Building a superpotential for a Klapisch-type model potential, one function at a time

In the continuum in three dimensions, H = −½∇² + V(r) in atomic units, with V(r) = −(1 + 18e^(−4r) + 2r e^(−2r))/r. Bound the lowest level E with ℓ = 0 and with ℓ = 1 by factorizing H. Errors are relative to the binding energy.

Bounds are rounded outwards (lower ones down, upper ones up). Errors come from the printed numbers, unless stated otherwise.

For ℓ = 0 and any φ(r), let A = d/dr − 1/r + φ. On reduced radial functions H = ½A†A + L, where L = V + ½(φ′ + 2φ/r − φ²), so E ≥ inf L (Barta), as A†A ≥ 0. If the solution of Au = 0 has a finite norm and energy, it gives the upper bound ⟨L⟩. Maximizing inf L is a convex problem. Of 27 candidate terms, each step adds the one that does best and can be rounded and proved in interval arithmetic, with near ties going to the shorter formula. A few of the others, picked by rank, are compared with it, using unrounded and uncertified optima. The tables give each step's bounds, L at a few radii, and the time to round and prove the lower bound. Errors are measured from the middle of the node count's interval.

1. Alone, 1/(0.2 + r) leaves an error of 31%. Using e^(−5r) instead would make it 1.3 times as large, and using a constant instead would make it 1.7 times as large. With φ = 5/(0.2 + r), L = −1/r + 5/(r(0.2 + r)) − 15/(0.2 + r)² − 2e^(−2r) − 18e^(−4r)/r ≥ −157, tightest at r ≈ 0.053. Here u = r (0.2 + r)⁻⁵.
2. Adding r/(0.04 + r²) removes 94% of the error. That gain would be 99% as large with r e^(−5r), 96% with r e^(−25r²) and under 1% with 1/r. With φ = 3.9/(0.2 + r) + 2.63r/(0.04 + r²), L = −1/r + 3.9/(r(0.2 + r)) + 3.945/(0.04 + r²) − 9.555/(0.2 + r)² − 10.257r/((0.2 + r)(0.04 + r²)) − 6.08845r²/(0.04 + r²)² − 2e^(−2r) − 18e^(−4r)/r ≥ −122.5, tightest at r ≈ 0.030 and 0.11. Here u = r (0.2 + r)^(−3.9) (0.04 + r²)^(−1.315).
3. Adding a constant removes 84% of the error. That gain would be 62% as large with r e^(−25r²), 22% with 1/(0.02 + r) and under 1% with 1/r. With φ = 0.8/(0.2 + r) + 0.31r/(0.04 + r²) + 15.15, L = 14.15/r − 114.76125 + 0.8/(r(0.2 + r)) − 12.12/(0.2 + r) + 0.465/(0.04 + r²) − 4.6965r/(0.04 + r²) − 0.72/(0.2 + r)² − 0.248r/((0.2 + r)(0.04 + r²)) − 0.35805r²/(0.04 + r²)² − 2e^(−2r) − 18e^(−4r)/r ≥ −120.66, tightest at r ≈ 0.038 and 0.14.
4. Adding r e^(−5r) removes 97% of the error. That gain would be 98% as large with e^(−10r). With φ = 0.704/(0.2 + r) − 0.147r/(0.04 + r²) + 15.4817 + 14.5625r e^(−5r), φ′ = −17.6/(1 + 5r)² + 3.675(1 + 5r)(5r − 1)/(1 + 25r²)² + 14.5625(1 − 5r)e^(−5r) and L ≥ −120.3152, tightest at r ≈ 0.017, 0.062 and 0.16.

A validated node count gives −120.305825 < E < −120.305824.
step | lower | error | upper | error | L(0.009) | L(0.036) | L(0.072) | L(0.13) | L(0.3) | time
1 | −157 | 31% | −114.9 | 4.5% | 272 | −143 | −150 | −113 | −49 | 10 ms
2 | −122.5 | 1.8% | −120.11 | 0.16% | −100.6 | −122.1 | −121.3 | −121.8 | −84.1 | 40 ms
3 | −120.66 | 0.29% | −120.30531 | 0.00043% | −112.69 | −120.65 | −120.40 | −120.61 | −118.86 | 60 ms
4 | −120.3152 | 0.0078% | −120.305801 | 0.000020% | −120.2886 | −120.3109 | −120.3138 | −120.3103 | −119.655 | 0.1 s

Refitting without one term multiplies the final unrounded error by 6700 (1/(0.2 + r)), 11 (r/(0.04 + r²)), 190 (a constant) and 37 (r e^(−5r)). At step 4 the dual optimum (uncertified), the lowest-energy distribution that these terms can't rule out, puts probabilities 0.125, 0.610 and 0.265 at r ≈ 0.0177, 0.0626 and 0.156. Its ⟨r⟩ ≈ 0.0817 and ⟨V⟩ ≈ −292 compare with the true 0.0816 and −292.

For ℓ = 1, L = V + ½(φ′ + 4φ/r − φ²).

1. Alone, e^(−r) leaves an error of 18%. Using 1/(1 + r) instead would make it 2.1 times as large, and using 1/√r instead would make it 8.1 times as large. With φ = 9.5e^(−r), L = −1/r + 19e^(−r)/r − 4.75e^(−r) − 47.125e^(−2r) − 18e^(−4r)/r ≥ −4.12, tightest at r ≈ 0.42.
2. Adding r e^(−5r) removes 64% of the error. That gain would be 82% as large with r/(0.04 + r²). With φ = 9.8e^(−r) − 5.6r e^(−5r), L = −1/r + 19.6e^(−r)/r − 4.9e^(−r) − 50.02e^(−2r) − 18e^(−4r)/r − 14e^(−5r) + 14r e^(−5r) + 54.88r e^(−6r) − 15.68r²e^(−10r) ≥ −3.72, tightest at r ≈ 0.46.
3. Adding r/(0.04 + r²) removes 35% of the error. That gain would be 30% as large with r e^(−100r²). With φ = 9.65e^(−r) − 13r e^(−5r) + 0.26r/(0.04 + r²), L = −1/r + 0.65/(0.04 + r²) + 19.3e^(−r)/r − 4.825e^(−r) − 0.2938r²/(0.04 + r²)² − 2.509r e^(−r)/(0.04 + r²) − 48.56125e^(−2r) − 18e^(−4r)/r − 32.5e^(−5r) + 32.5r e^(−5r) + 3.38r²e^(−5r)/(0.04 + r²) + 125.45r e^(−6r) − 84.5r²e^(−10r) ≥ −3.64, tightest at r ≈ 0.077, 0.17 and 0.55.

A validated node count gives −3.491 < E < −3.490.
step | lower | error | upper | error | L(0.07) | L(0.21) | L(0.37) | L(0.65) | L(1) | time
1 | −4.12 | 18% | u ∉ L² | – | −0.95 | −3.24 | −4.07 | −3.66 | −2.47 | 10 ms
2 | −3.72 | 6.6% | u ∉ L² | – | −2.30 | −3.63 | −3.67 | −3.52 | −2.56 | 30 ms
3 | −3.64 | 4.3% | u ∉ L² | – | −3.63 | −3.62 | −3.54 | −3.59 | −2.78 | 60 ms

At step 2 the dual optimum (uncertified), the lowest-energy distribution that these terms can't rule out, puts probabilities 0.2386 and 0.7614 at r ≈ 0.1495 and 0.4609. Its ⟨r⟩ ≈ 0.387 and ⟨V⟩ ≈ −24.7 compare with the true 0.424 and −24.8.